A ladder of bounds on the lowest ¹Σ⁺, ³Σ⁺ and ³Π levels of two electrons on charges 5/4 and 1 at R = 1 bohr

Two electrons move in the continuum around fixed point charges: X(1) and X(2) are a distance R apart, where R = 1. In atomic units Ĥ = h₁ + h₂ + 1/r₁₂, with h = −∇²/2 − (5/4)/r_X(1) − 1/r_X(2). Energies omit the Coulomb energy among the centres, (5/4)/1 = 1.25. The point group is C∞v, of whose rotations about the z axis only multiples of 45° are used to sort the states. In each of the sectors ¹Σ⁺ (totally symmetric), ³Σ⁺ and ³Π (transforming like x), the levels are E₀ ≤ E₁ ≤ …, with each multiplet counted once. Enclose E₀.

Bounds are rounded outwards (lower ones and ρ down, upper ones up). Percentage gaps come from the printed numbers.

The simplest bound unites the centres. With the hydrogen-like g_A = −∇²/2 − 2.25/r_A, h = (5/9)g_X(1) + (4/9)g_X(2), so dropping the repulsion and filling each g's shells gives at least −5.0625 for singlets (1s²) and −3.1640625 for triplets (1s 2s). The states of h below −0.131 are counted by the eigenvalues above 1 of its Birman–Schwinger kernel. Expanding that in 1300 Sturmians, with a bound on the rest, shows that eigenvalue number 31 is at most 0.906, so there are only 30: 10×σ + 6×π + 3×δ + φ. Gaussian orbitals |i⟩ approximate those, and 4×σ + 3×π + δ more allow for correlation. Bounds on their residuals prove h ≥ Σ eᵢ|i⟩⟨i| − 0.131(1 − P), where P projects on all 42. These are the main ones used below, with their radius about the centre of charge, their mean inverse distance from each kind of centre (which shows where they sit) and their e:

orbital | √⟨r²⟩ | ⟨1/r_X(1)⟩ | ⟨1/r_X(2)⟩ | e
1σ | 1.07 | 1.38 | 1.21 | −1.7755
2σ | 2.10 | 0.71 | 0.74 | −0.7315
1π | 2.61 | 0.50 | 0.50 | −0.5938
3σ | 3.46 | 0.43 | 0.41 | −0.5251
4σ | 5.5 | 0.28 | 0.29 | −0.3065
5σ | 4.9 | 0.26 | 0.26 | −0.2861
2π | 4.9 | 0.25 | 0.25 | −0.2834
3π | 6.2 | 0.23 | 0.23 | −0.2697
4π | 9.9 | 0.14 | 0.14 | −0.1592

¹Σ⁺ has 14·15/2 (σ⊗σ) + 9·10/2 (π⊗π) + 4·5/2 (δ⊗δ) + 1·2/2 (φ⊗φ) = 161 configurations. ³Σ⁺ has 14·13/2 (σ⊗σ) + 9·8/2 (π⊗π) + 4·3/2 (δ⊗δ) = 133 configurations. ³Π has 14·9 (σ⊗π) + 9·4 (π⊗δ) + 4·1 (δ⊗φ) = 166 configurations. Without repulsion a configuration has its bare energy, the sum of its e. A state with an electron outside P is only known to lie above −1.7755 − 0.131 = −1.9065, a ceiling on every bound from these orbitals. Bazley's projection restores part of the repulsion: by Cauchy–Schwarz, 1/r₁₂ is at least the operator that is (Q r₁₂ Q)⁻¹ on a set Q of configurations and 0 elsewhere, so that replacement lowers every level.

Alone in Q, a configuration is lifted by 1/⟨r₁₂⟩, which is less than its true ⟨1/r₁₂⟩, while the others stay at their bare energies. The lowest few are:

sector | configuration | bare | ⟨r₁₂⟩ | bare + 1/⟨r₁₂⟩ | ⟨1/r₁₂⟩
¹Σ⁺ | (1σ)² | −1.7755 − 1.7755 = −3.5510 | 1.371 | −2.82 | 0.968
¹Σ⁺ | 1σ 2σ | −1.7755 − 0.7315 = −2.5070 | 1.945 | −1.99 | 0.717
¹Σ⁺ | 1σ 3σ | −1.7755 − 0.5251 = −2.3006 | 3.333 | −2.00 | 0.418
¹Σ⁺ | 1σ 4σ | −1.7755 − 0.3065 = −2.0820 | 5.177 | −1.89 | 0.279
³Σ⁺ | 1σ 2σ | −1.7755 − 0.7315 = −2.5070 | 2.351 | −2.08 | 0.506
³Σ⁺ | 1σ 3σ | −1.7755 − 0.5251 = −2.3006 | 3.391 | −2.01 | 0.344
³Σ⁺ | 1σ 4σ | −1.7755 − 0.3065 = −2.0820 | 5.216 | −1.89 | 0.241
³Σ⁺ | 1σ 5σ | −1.7755 − 0.2861 = −2.0616 | 4.666 | −1.85 | 0.254
³Π | 1σ 1π | −1.7755 − 0.5938 = −2.3693 | 2.703 | −2.00 | 0.441
³Π | 1σ 2π | −1.7755 − 0.2834 = −2.0589 | 4.723 | −1.85 | 0.250
³Π | 1σ 3π | −1.7755 − 0.2697 = −2.0452 | 5.917 | −1.88 | 0.216
³Π | 1σ 4π | −1.7755 − 0.1592 = −1.9347 | 9.327 | −1.83 | 0.141

With Q made of all configurations of the lowest orbitals (24 s in all), each sector's first two levels are bounded as follows:

orbitals | size of Q in ¹Σ⁺ | E₀ ≥ | E₁ ≥ | size of Q in ³Σ⁺ | E₀ ≥ | E₁ ≥ | size of Q in ³Π | E₀ ≥ | E₁ ≥
1 | 1 | −2.8219 | −2.5070 | 0 | −2.5070 | −2.3006 | 0 | −2.3693 | −2.0589
2 | 3 | −2.8152 | −2.3006 | 1 | −2.3006 | −2.0820 | 0 | −2.3693 | −2.0589
4 | 4 | −2.8114 | −2.3006 | 1 | −2.3006 | −2.0820 | 2 | −2.0589 | −2.0452
5 | 7 | −2.7985 | −2.0820 | 3 | −2.0820 | −2.0765 | 3 | −2.0589 | −2.0452
7 | 16 | −2.7966 | −2.0234 | 10 | −2.0755 | −2.0234 | 5 | −2.0589 | −2.0452
13 | 22 | −2.7951 | −2.0234 | 13 | −2.0748 | −2.0234 | 18 | −1.9984 | −1.9347
18 | 47 | −2.7913 | −2.0039 | 34 | −2.0730 | −2.0049 | 36 | −1.9980 | −1.9344
30 | 83 | −2.7894 | −2.0038 | 63 | −2.0727 | −2.0043 | 81 | −1.9973 | ceiling
37 | 113 | −2.7801 | −1.9978 | 89 | −2.0683 | −2.0024 | 124 | −1.9932 | ceiling
42 | 161 | −2.7271 | −1.9885 | 133 | −2.0566 | −1.9975 | 166 | −1.9882 | ceiling

For a normalized ψ of K symmetrized correlated Gaussians, λ = ⟨Ĥ⟩ is an upper bound and r = (Ĥ − λ)ψ is the residual. If λ < ρ ≤ E₁, then (Ĥ − E₀)(Ĥ − ρ) ≥ 0, which gives Temple's E₀ ≥ λ − ‖r‖²/(ρ − λ). Even with half its kinetic energy, h is certified to stay above −2.8. So with T the electrons' kinetic energy and any s > 0, Ĥ + c ≥ (T + s)/2 for c = 5.6 + s/2. Dividing the product by Ĥ + c discounts the residual's short wavelengths, and gives the weighted bound E₀ ≥ λ − μ(ρ + c)/(ρ − λ) for a certified μ ≥ 2⟨r|(T + s)⁻¹|r⟩. Both norms are rounded up far enough to cover the rounding of λ.

¹Σ⁺ has ρ = −1.989, s = 2 and c = 6.6:

K | λ | ‖r‖² | μ | Temple's bound | weighted bound | seconds
4 | −2.662 | 1.43 | 0.0628 | −4.79 | −3.093 | 0.2
8 | −2.684 | 0.975 | 0.0177 | −4.09 | −2.802 | 0.4
16 | −2.6908 | 0.489 | 0.00346 | −3.388 | −2.7136 | 1
32 | −2.69219 | 0.208 | 0.000503 | −2.988 | −2.69549 | 2.1
64 | −2.692385 | 0.0735 | 3.96×10⁻⁵ | −2.797 | −2.692645 | 5.0
128 | −2.6924000 | 0.0276 | 2.70×10⁻⁶ | −2.7317 | −2.6924177 | 13
256 | −2.69240088 | 0.0149 | 3.24×10⁻⁷ | −2.7136 | −2.69240301 | 42

In the last row ρ − λ = 0.70340088, so the weighted bound subtracts 3.24×10⁻⁷·4.611/0.70340088 ≤ 0.00000213.

³Σ⁺ has ρ = −1.998, s = 2 and c = 6.6:

K | λ | ‖r‖² | μ | Temple's bound | weighted bound | seconds
4 | −1.983 | 0.839 | 0.0260 | no bound | no bound | 0.1
8 | −2.027 | 0.917 | 0.0403 | −33.7 | −8.423 | 0.4
16 | −2.0467 | 0.630 | 0.0123 | −15.0 | −3.2091 | 0.8
32 | −2.0518 | 0.343 | 0.00215 | −8.43 | −2.2358 | 1.7
64 | −2.0527 | 0.142 | 0.000214 | −4.65 | −2.0708 | 4.0
128 | −2.05287 | 0.0436 | 1.90×10⁻⁵ | −2.848 | −2.05447 | 10
256 | −2.052877 | 0.0209 | 3.15×10⁻⁶ | −2.434 | −2.053142 | 35

In the last row ρ − λ = 0.054877, so the weighted bound subtracts 3.15×10⁻⁶·4.602/0.054877 ≤ 0.000265.

³Π has ρ = −1.907, s = 2 and c = 6.6 (its Gaussians also reach ³Φ, which Bazley's bound puts above −1.9065):

K | λ | ‖r‖² | μ | Temple's bound | weighted bound | seconds
4 | −1.957 | 1.03 | 0.0523 | −22.6 | −6.866 | 0.2
8 | −1.9790 | 0.537 | 0.0120 | −9.44 | −2.7612 | 0.5
16 | −1.9848 | 0.350 | 0.00259 | −6.49 | −2.1411 | 1.1
32 | −1.9859 | 0.143 | 0.000303 | −3.80 | −2.0040 | 2.6
64 | −1.98606 | 0.0758 | 5.47×10⁻⁵ | −2.945 | −1.98931 | 6.3
128 | −1.986087 | 0.0252 | 9.95×10⁻⁶ | −2.305 | −1.986678 | 18
256 | −1.986090 | 0.0218 | 3.22×10⁻⁶ | −2.262 | −1.986282 | 57

In the last row ρ − λ = 0.079090, so the weighted bound subtracts 3.22×10⁻⁶·4.693/0.079090 ≤ 0.000192.

Here are the lower bounds together. In brackets is each one's gap to the best upper bound, relative to the ionization energy (the ion's ground energy, from a separate trial function, less this level's upper bound: −1.775 + 2.692 = 0.917 for ¹Σ⁺, −1.775 + 2.052 = 0.277 for ³Σ⁺, −1.775 + 1.986 = 0.211 for ³Π).

method | ¹Σ⁺ | ³Σ⁺ | ³Π
united centres | −5.063 (259%) | −3.165 (401%) | −3.165 (559%)
bare | −3.5510 (94%) | −2.5070 (164%) | −2.3693 (182%)
Bazley, one configuration | −2.8219 (14%) | −2.3006 (89%) | −2.0589 (35%)
Bazley, 42 orbitals | −2.7271 (3.8%) | −2.0566 (1.3%) | −1.9882 (1.0%)
Temple | −2.7136 (2.3%) | −2.434 (138%) | −2.262 (131%)
weighted | −2.69240301 (0.00023%) | −2.053142 (0.096%) | −1.986282 (0.091%)
E₀ ∈ | [−2.69240301, −2.69240088] | [−2.053142, −2.052877] | [−1.986282, −1.986090]

³Σ⁺ − ¹Σ⁺ is in [0.63925888, 0.63952601], and the first row whose bound on ³Σ⁺ proves that order is "bare". ³Π − ¹Σ⁺ is in [0.70611888, 0.70631301], and the first row whose bound on ³Π proves that order is "bare". Adding 1.25 for the centres puts ¹Σ⁺ below −1.442, at least 0.160 below separated centres with one 1s electron on a charge 5/4 and one 1s electron on a charge 1 (−25/32 − 1/2 = −1.28125). Adding 1.25 for the centres puts ³Σ⁺ above −0.804, at least 0.477 above separated centres with one 1s electron on a charge 5/4 and one 1s electron on a charge 1. The lowest triplet is ³Σ⁺, as the same methods give ³Π ≥ −1.986282 and at least −1.9065 in every other sector. The last trial functions have these means, which are not bounds (Σ runs over the electrons, and equivalent centres are averaged):

state | kinetic energy | r₁₂ | 1/r₁₂ | Σ1/r_X(1) | Σ1/r_X(2)
¹Σ⁺ | 1.787 | 1.71 | 0.755 | 2.425 | 2.203
³Σ⁺ | 1.590 | 3.10 | 0.392 | 1.859 | 1.712
³Π | 1.369 | 3.87 | 0.315 | 1.703 | 1.541